Five protons and six neutrons in the 0f7/2 shell with a repulsion in J = 7 pairs alone: bounds on the lowest I = 1/2, T = 1/2 level

Five protons and six neutrons occupy one j = 7/2 orbit, a finite basis of 16 states. In MeV,
H = n₇,
where n_J counts the pairs of angular momentum J = 0, …, 7 (isospin 1 for even J, 0 for odd). The lowest level thus has as few J = 7 pairs as its quantum numbers permit. Bound E, the lowest of the three levels with total spin I = 1/2 and isospin T = 1/2.

After allowing for any numerical error, bounds are rounded outwards (lower ones down, upper ones up). The percentage comes from the printed numbers.

⟨H⟩ depends only on the mean n_J ≥ 0, so minimizing it under any conditions that every state obeys bounds E from below. There are 11·10/2 = 55 pairs, so E ≥ 55·0 = 0. Written as a sum over pairs, T² fixes Y = n₀ + n₂ + n₄ + n₆ at T(T + 1)/2 + 3·11·9/8 = 75/2. Likewise I² fixes X = 2 n₁ + 6 n₂ + 12 n₃ + 20 n₄ + 30 n₅ + 42 n₆ + 56 n₇ at I(I + 1) + 11·9·j(j + 1) = 3/4 + 6237/4 = 1560. These sum rules still give 0.000, at n₄ = 270/11, n₅ = 35/2 and n₆ = 285/22.

The square of the rank-k multipole operator (k = 2, …, 7) can't be negative. Recoupled into pairs, it is G_k = 11 + 2 Σ R_k(J) n_J ≥ 0, with R_k(J) = −8(−1)^J{7/2 7/2 J; 7/2 7/2 k} (a 6j symbol). The isovector one (k ≥ 1) is G′_k = 33 + 2 (Σ_(J even) − 3 Σ_(J odd)) R_k(J) n_J ≥ 0. The five holes form pairs too. In a channel of w = 2J + 1 (singlet) or 3(2J + 1) (triplet) states, reordering the operators counts h_J = n_J + w(1 − 2·11/16) ≥ 0 of them, so n₀ ≥ 9/8, n₁ ≥ 9/8, n₂ ≥ 45/8, n₃ ≥ 21/8, n₄ ≥ 81/8, n₅ ≥ 33/8, n₆ ≥ 117/8 and n₇ ≥ 45/8. The SO(5) quasi-spin Casimir gives n₀ = [(11 − v)(11 − v)/4 + t(t + 1) − 3/4]/8 at seniority v and reduced isospin t. State counting allows (v, t) = (3, 1/2) and (5, 1/2), with n₀ = 2 and 9/8, so n₀ ≤ 2.

Of these 22 inequalities the minimum violates eleven. Each step imposes the violated one that raises the bound most. Only the closest runners-up are named, and bounds come from the unrounded minima.
1. Imposing n₇ ≥ 45/8 gives E ≥ 5.6250, at n₄ ≈ 31.19, n₅ = 95/8, n₆ = 555/88 and n₇ = 45/8. In its place, n₀ ≥ 9/8 would give no gain, n₁ ≥ 9/8 would give no gain and n₂ ≥ 45/8 would give no gain.
2. Imposing n₀ ≥ 9/8 gains nothing, but moves the minimum to n₀ = 9/8, n₄ = 639/22, n₅ = 95/8, n₆ = 645/88 and n₇ = 45/8.
3. Imposing n₁ ≥ 9/8 gains nothing, but moves the minimum to n₀ = 9/8, n₁ = 9/8, n₄ ≈ 27.61, n₅ = 43/4, n₆ = 771/88 and n₇ = 45/8.
4. Imposing n₂ ≥ 45/8 gains nothing, but moves the minimum to n₀ = 9/8, n₁ = 9/8, n₂ = 45/8, n₄ = 405/22, n₅ = 43/4, n₆ = 543/44 and n₇ = 45/8.
5. Imposing n₃ ≥ 21/8 gains nothing, but moves the minimum to n₀ = 9/8, n₁ = 9/8, n₂ = 45/8, n₃ = 21/8, n₄ ≈ 16.26, n₅ = 65/8, n₆ ≈ 14.49 and n₇ = 45/8.
6. Imposing n₆ ≥ 117/8 gains nothing, but moves the minimum to n₀ = 51/40, n₁ = 9/8, n₂ = 45/8, n₃ = 21/8, n₄ = 639/40, n₅ = 65/8, n₆ = 117/8 and n₇ = 45/8.
7. G₂ = 11 + (210 n₀ + 170 n₁ + 98 n₂ + 10 n₃ − 70 n₄ − 110 n₅ − 70 n₆ + 98 n₇)/105 is −2.79 there. Imposing G₂ ≥ 0 gains nothing, but moves the minimum to n₀ = 65/28, n₁ = 9/8, n₂ = 45/8, n₃ = 21/8, n₄ = 615/44, n₅ = 65/8, n₆ ≈ 15.58 and n₇ = 45/8.
8. Imposing n₀ ≤ 2 gains nothing, but moves the minimum to n₀ = 2, n₁ = 81/56, n₂ = 45/8, n₃ = 21/8, n₄ = 156/11, n₅ = 437/56, n₆ ≈ 15.69 and n₇ = 45/8.
Now all 22 hold, and n₀ ≥ 9/8, n₁ ≥ 9/8 and n₆ ≥ 117/8 are no longer tight. The linear program's multipliers give a certificate, in which no term after the first is negative in this sector. Using Σ n_J = 55,
H = 5.625 + h₇ ≥ 5.625.
Leaving out one group at a time, the linear program falls to 3.906 without the hole pairs, and can spare seniority, the G′_k, the even-rank G_k or the odd-rank G_k.

Trial states in this sector bound E from above. One of greatest G₂, with n_J ≈ 1.53, 1.69, 7.36, 3.84, 13.17, 4.45, 15.44, 7.52, gives E ≤ 7.518. The best I = 1/2, T = 1/2 vector in 133 determinants (40 ms), with n_J ≈ 1.15, 2.09, 7.00, 4.15, 11.48, 5.64, 17.86, 5.63, gives E ≤ 5.6251. Before rounding, the best vector is within 10⁻⁶ MeV of the linear program (2 ms), so 5.6250 ≤ E ≤ 5.6251 MeV. The sum rules alone fell short by 338% of the 1.6666 MeV of binding below 7.2917, the mean energy of all T = 1/2 states.

Nearby spins have these numbers of levels, lower bound and upper bound.
I | levels | linear program | E ≤
1/2 | 3 | 5.62 | 5.63
3/2 | 6 | 5.62 | 5.63
5/2 | 8 | 5.62 | 5.63
7/2 | 10 | 5.62 | 5.63
9/2 | 10 | 5.62 | 5.63
11/2 | 10 | 5.62 | 5.63
13/2 | 9 | 5.62 | 6.27
15/2 | 8 | 5.62 | 6.27
The lowest T = 1/2 level lies at or below 5.63. Run on all 14 possible spins, listed or not, the linear program leaves I ≤ 17/2 for it, the least bound among the rest being 5.80 at I = 19/2.